Sums of squares for the gap of a 6-state chain with a matrix-product ground state

On an infinite chain with the states |0⟩, |1⟩, |2⟩, |3⟩, |4⟩, |5⟩, Ω has amplitudes ⋯A(s₁)A(s₂)⋯, where
A(0) = [[0,0,0], [0,0,0], [0,0,1]]
A(1) = [[0,1,0], [0,0,1], [0,0,0]]
A(2) = [[0,0,1], [1,0,0], [0,0,0]]
A(3) = [[1,0,0], [0,1,0], [0,0,0]]
A(4) = [[0,0,0], [0,0,0], [1,0,0]]
A(5) = [[0,0,0], [0,0,0], [0,1,0]]
In H = Σhᵢ, each h projects 2 adjacent sites on the kernel of their density matrix in Ω. Bound the bulk gap Δ.

All bounds are rounded outwards (lower ones down, upper ones up). The percentage width comes from the printed bounds, as does the percentage after “at least”, which is rounded down.

The entries of A(s₁)A(s₂) give the 2-site states that occur in Ω:
(1,1): |12⟩ + |24⟩ + |33⟩
(1,2): |13⟩ + |25⟩ + |31⟩
(1,3): |11⟩ + |20⟩ + |32⟩
(2,1): |14⟩ + |23⟩ + |32⟩
(2,2): |15⟩ + |21⟩ + |33⟩
(2,3): |10⟩ + |22⟩ + |31⟩
(3,1): |04⟩ + |43⟩ + |52⟩
(3,2): |05⟩ + |41⟩ + |53⟩
(3,3): |00⟩ + |42⟩ + |51⟩
They span 9 of 36 dimensions. Products of length 2 span all 3×3 matrices and 3 sites have exactly 9 zero-energy states. So on any longer stretch those differ only by their end indices, and Ω is the infinite chain's only one. The range of h, split into the parts P that it does not mix, is the orthogonal complement, spanned by these orthogonal vectors (squared norms in brackets):
P₁: φ₁ = |01⟩ (1); φ₂ = |02⟩ (1); φ₃ = |03⟩ (1); φ₄ = |30⟩ (1); φ₅ = |34⟩ (1); φ₆ = |35⟩ (1); φ₇ = |40⟩ (1); φ₈ = |44⟩ (1); φ₉ = |45⟩ (1); φ₁₀ = |50⟩ (1); φ₁₁ = |54⟩ (1); φ₁₂ = |55⟩ (1)
P₂: φ₁₃ = |00⟩ − |42⟩ (2); φ₁₄ = |00⟩ + |42⟩ − 2|51⟩ (6)
P₃: φ₁₅ = |04⟩ − |43⟩ (2); φ₁₆ = |04⟩ + |43⟩ − 2|52⟩ (6)
P₄: φ₁₇ = |05⟩ − |41⟩ (2); φ₁₈ = |05⟩ + |41⟩ − 2|53⟩ (6)
P₅: φ₁₉ = |10⟩ − |22⟩ (2); φ₂₀ = |13⟩ − |25⟩ (2); φ₂₁ = |10⟩ + |13⟩ + |22⟩ + |25⟩ − 2|31⟩ (8)
P₆: φ₂₂ = |11⟩ − |20⟩ (2); φ₂₃ = |14⟩ − |23⟩ (2); φ₂₄ = |11⟩ + |14⟩ + |20⟩ + |23⟩ − 2|32⟩ (8)
P₇: φ₂₅ = |12⟩ − |24⟩ (2); φ₂₆ = |15⟩ − |21⟩ (2); φ₂₇ = |12⟩ + |15⟩ + |21⟩ + |24⟩ − 2|33⟩ (8)

The transfer map E(X) = ΣA(s)XA(s)ᵀ is [[1,1,1], [1,1,1], [1,1,1]] on X₁₁,X₂₂,X₃₃ and [[1,1,1], [0,0,0], [0,0,0]] on X₁₂,X₂₃,X₃₁ (likewise transposed). From x⁶(x − 1)²(x − 3) = 0 its top eigenvalue is λ = 3, with left eigenvector L = diag(1, 1, 1) and right R = diag(1, 1, 1). The next in modulus is 1, so the correlation length is 0.910.

Upper bound. Superpose, with phases zˣ = e^(ikx), the states in which site x has B in place of A, where B(0) = e₃₂, B(1) = 4e₁₁, B(2) = e₁₂, B(3) = e₁₃ + 3e₂₁, B(4) = e₃₃, B(5) = 4e₃₁ in matrix units eᵢⱼ. A term of H feels only the copies with B under it, and each φ with N ≠ 0 contributes:
φ | N = ⟨φ|BA + zAB⟩ | tr(N†LNR)/‖φ‖²
φ₁ | e₃₃ | 1
φ₂ | e₃₁ | 1
φ₃ | e₃₂ | 1
φ₄ | e₁₃ | 1
φ₅ | e₁₁ | 1
φ₆ | e₁₂ | 1
φ₇ | e₃₃ | 1
φ₈ | e₃₁ | 1
φ₉ | e₃₂ | 1
φ₁₄ | (−8+2z)e₃₂ | 34/3 − (16/3) cos k
φ₁₆ | (−8+2z)e₃₃ | 34/3 − (16/3) cos k
φ₁₈ | (−8+2z)e₃₁ | 34/3 − (16/3) cos k
φ₁₉ | −e₁₁ | 1/2
φ₂₀ | (4−z)e₁₁ | 17/2 − 4 cos k
φ₂₁ | (5−z)e₁₁ + (−6+2z)e₂₂ | 33/4 − (17/4) cos k
φ₂₂ | (4−z)e₁₂ | 17/2 − 4 cos k
φ₂₃ | −e₁₂ | 1/2
φ₂₄ | (5−z)e₁₂ + (−6+2z)e₂₃ | 33/4 − (17/4) cos k
φ₂₅ | (4−z)e₁₃ | 17/2 − 4 cos k
φ₂₆ | −e₁₃ | 1/2
φ₂₇ | (5−z)e₁₃ + (−6+2z)e₂₁ | 33/4 − (17/4) cos k
The sum 379/4 − (163/4) cos k, over λ²tr(LR) = 27, is the energy per site: 2 at k = 0. Copies 0,1,2,3 sites apart overlap by 5, 11/9, 11/27, 11/81, and the Fourier sum of all overlaps is the squared norm per site, 26/3. So Δ ≤ 3/13. The single mode Σₓe^(ikx)(Oₓ − ⟨O⟩)Ω with O = |1⟩⟨3| and k = 0 gives 47/54. Optimizing B on 1, 2 sites (45, 270 parameters, 0.2 s) gives Δ ≤ 0.229, 0.2248 at k = 0.

Lower bounds. Let εₘ be the least nonzero level of m consecutive terms with open ends. Terms more than 1 apart commute, so their products are ≥ 0, and ‖h‖ ≤ 1. Squaring the block and adding its translates, as Knabe did, then gives Δ ≥ (mεₘ − 1)/(m − 1), which no length below makes positive. More flexibly, a semidefinite program makes Σᵢⱼhᵢhⱼ/(m − |i − j|) − γΣhᵢ/m + Y⊗1 − 1⊗Y ≥ 0 on the block, where Y acts on the excited states of m − 1 terms, within each class of strings that they connect. Over all translates Y cancels and only distant products are missing, so H² ≥ γH and Δ ≥ γ.
m | largest matrix | εₘ ≥ | unknowns in Y | γ | seconds
2 | 30 | 0.2749 | 39 | 0.141 | 0.2
3 | 180 | 0.2416 | 1806 | 0.2180 | 6

What mattered at m = 3. Each version of that inequality is limited by a worst block state (uncertified), whose products at distance 0, 1, … add up to about the best γ, in units of its energy. With Y = 0 it has 32, 51, 17% of its energy on successive terms (averaged over degenerate states), whereas Y forces equal shares.
version | % of its energy in the leading parts of h | products by distance | γ
Y = 0 | P₁: 33, P₇: 16, P₅: 14, P₆: 14, the rest: 23 | 1.000, −1.141, 0.016 | none
no products beyond distance 1 | P₁: 24, P₇: 18, P₅: 14, P₆: 14, the rest: 30 | 1.000, −0.825 | 0.174
full | P₁: 21, P₇: 16, P₅: 16, P₆: 16, the rest: 31 | 1.000, −0.796, 0.014 | 0.2180
The best trial state puts 20, 12, 10, 10, 16, 16, 16% of its energy in P₁, P₂, P₃, P₄, P₅, P₆, P₇ (averaged over 2 degenerate ones).

So 0.2180 ≤ Δ ≤ 0.2248, a width of 3.0% of the upper bound. The level ε₃ exceeds Δ by at least 7.4%. A ring of 5 sites has gap 0.224 (uncertified).